Bounds on the magnetization curve of the spin-1/2 Heisenberg antiferromagnet on the anisotropic kagome lattice, J = (1, 3/4)

Spins 1/2 sit on the infinite anisotropic kagome lattice. Its 2D cell has three sites (A, B1, B2), and B1(0,1) is B1 shifted by (0,1) cells. Each cell's six bonds form two symmetry classes:
class 1, J₁ = 1: A–B1, A–B1(0,1), A–B2, A–B2(−1,1) (making a connected net)
class 2, J₂ = 3/4: B1–B2, B1–B2(−1,0) (making chains)
H = Σ J Sᵢ·Sⱼ − h Σ Sᶻᵢ counts each bond once, with ħ = 1. Bound the ground-state energy per site e at every h ≥ 0, and the field h* at which all spins become polarized.

Decimal bounds and ranges are rounded outwards (lower ends down, upper ends up), the cone's coefficient of sin²θ up and its highest h down. Gaps and the trial energy's size come from the rounded bounds.

Let c₁, c₂ be the mean of ⟨S·S⟩ over each class, and m that of ⟨Sᶻ⟩, which by site letter is m = (1/3)m(A) + (2/3)m(B). Then e = (4/3)c₁ + (1/2)c₂ − hm. A piece with total spin T has Tᶻ ≤ T, so any rising line under its levels, plotted against T, is an operator inequality in Tᶻ. Averaged over the piece's symmetry copies, it holds for these means in any state. S₁, S₂, … are a piece's spins as listed, and a sum of spins shares its letter with its quantum number.

The bond A–B1 has levels −3/4, 1/4 at T = 0, 1, so c₁ ≥ max[−3/4, m(A) + m(B) − 3/4].
The bond B1–B2 likewise gives c₂ ≥ max[−3/4, 2m(B) − 3/4].
(a) On the triangle {A, B1, B2}, T = S₁+S₂+S₃ gives S₁·S₂ + S₁·S₃ + S₂·S₃ = (1/2)T(T+1) − 9/8. Its lowest level for each T is −3/4, 3/4 at T = 1/2, 3/2, and Tᶻ averages to m(A) + 2m(B). So
  2c₁ + c₂ ≥ max[−3/4, (3/2)m(A) + 3m(B) − 3/2].
(b) On the bow tie {A, B1, B2, B1(0,1), B2(−1,1)}, K = S₂+S₃, L = S₄+S₅, M = K+L and T = S₁+M give 2S₁·M + S₄·S₅ + S₂·S₃ = T(T+1) − M(M+1) + (1/2)L(L+1) + (1/2)K(K+1) − 9/4. Its lowest level for each T is −5/2, −5/2, 5/2 at T = 1/2, 3/2, 5/2, and Tᶻ averages to m(A) + 4m(B). So
  8c₁ + 2c₂ ≥ max[−5/2, 5m(A) + 20m(B) − 10].

Minimizing e under these, with c₁ ≤ 1/4, c₂ ≤ 1/4, |m(A)| ≤ 1/2 and |m(B)| ≤ 1/2, gives a broken line:
h | optimal c₁, c₂ | optimal m(A), m(B) | e ≥
0 to 3/2 | −1/4, −1/4 | 1/2, 0 | −11/24 − (1/6)h
3/2 to 3 | −3/8, 1/4 | 1/12, 7/24 | −3/8 − (2/9)h
above 3 | 1/4, 1/4 | 1/2, 1/2 | 11/24 − (1/2)h
As e is concave in h, and its slope is at least −1/2, only the corners need proof, each by a positive combination of the inequalities:
  h = 0: e = (1/3)(2c₁ + c₂) + (1/6)(4c₁ + c₂) ≥ −1/4 − 5/24 = −11/24
  h = 3/2: e = (1/6)(4c₁ + 2c₂ − 3m(A) − 6m(B)) + (1/6)(4c₁ + c₂) ≥ −1/2 − 5/24 = −17/24
  h = 3: e = (1/6)(−c₂) + (1/3)(4c₁ + 2c₂ − 3m(A) − 6m(B)) ≥ −1/24 − 1 = −25/24

Trial states give upper bounds. In the cone state the spins have azimuth 0° at A, 135° at B1, 225° at B2 in every cell, and one polar angle θ. So e ≤ −0.2357 sin²θ + (11/24) cos²θ − (1/2)h cos θ, which is least at cos θ ≈ 0.3602 h, up to 1.
State 1 has A down and the rest up: c₁ = −1/4, c₂ = 1/4 and m = 1/6, so e ≤ −5/24 − (1/6)h.
State 2 has all spins up: c₁ = 1/4, c₂ = 1/4 and m = 1/2, so e ≤ 11/24 − (1/2)h.

The pieces are added one at a time below. Gaps are relative to 0.235, the size of the trial energy at h = 0. The last column is what the inequalities allow once e is at most the trial energy, before that is rounded.
h | e ≥ from bonds | with (a) | with (b) | e ≤ | gap | m over its saturated value
0 | −1.375 | −0.542 | −0.459 | −0.235 (cone) | 95% | ≤ 0.54
0.5 | −1.375 | −0.625 | −0.542 | −0.291 (state 1) | 107% | ≤ 0.60
1 | −1.375 | −0.709 | −0.625 | −0.375 (state 1) | 106% | ≤ 0.67
1.5 | −1.375 | −0.792 | −0.709 | −0.458 (state 1) | 107% | ≤ 0.78
2 | −1.375 | −0.875 | −0.820 | −0.595 (cone) | 96% | 0.13 to 0.90
2.5 | −1.375 | −0.959 | −0.931 | −0.798 (cone) | 57% | 0.27 to 0.98

Above h = 3 the lower bound equals the polarized state's energy, so h* ≤ 3. The cone is lower than that state up to h = 2.776. Small tilts εu, with u = 2, −1, −1 on A, B1, B2, do better. As Σ(uᵢ − uⱼ)² is 36 and 0 by class, they change a cell's energy by ε²/2 times hΣSᵢuᵢ² − ΣJSᵢSⱼ(uᵢ − uⱼ)² = 3h − 9, which is negative for h < 3. So h* = 3 exactly.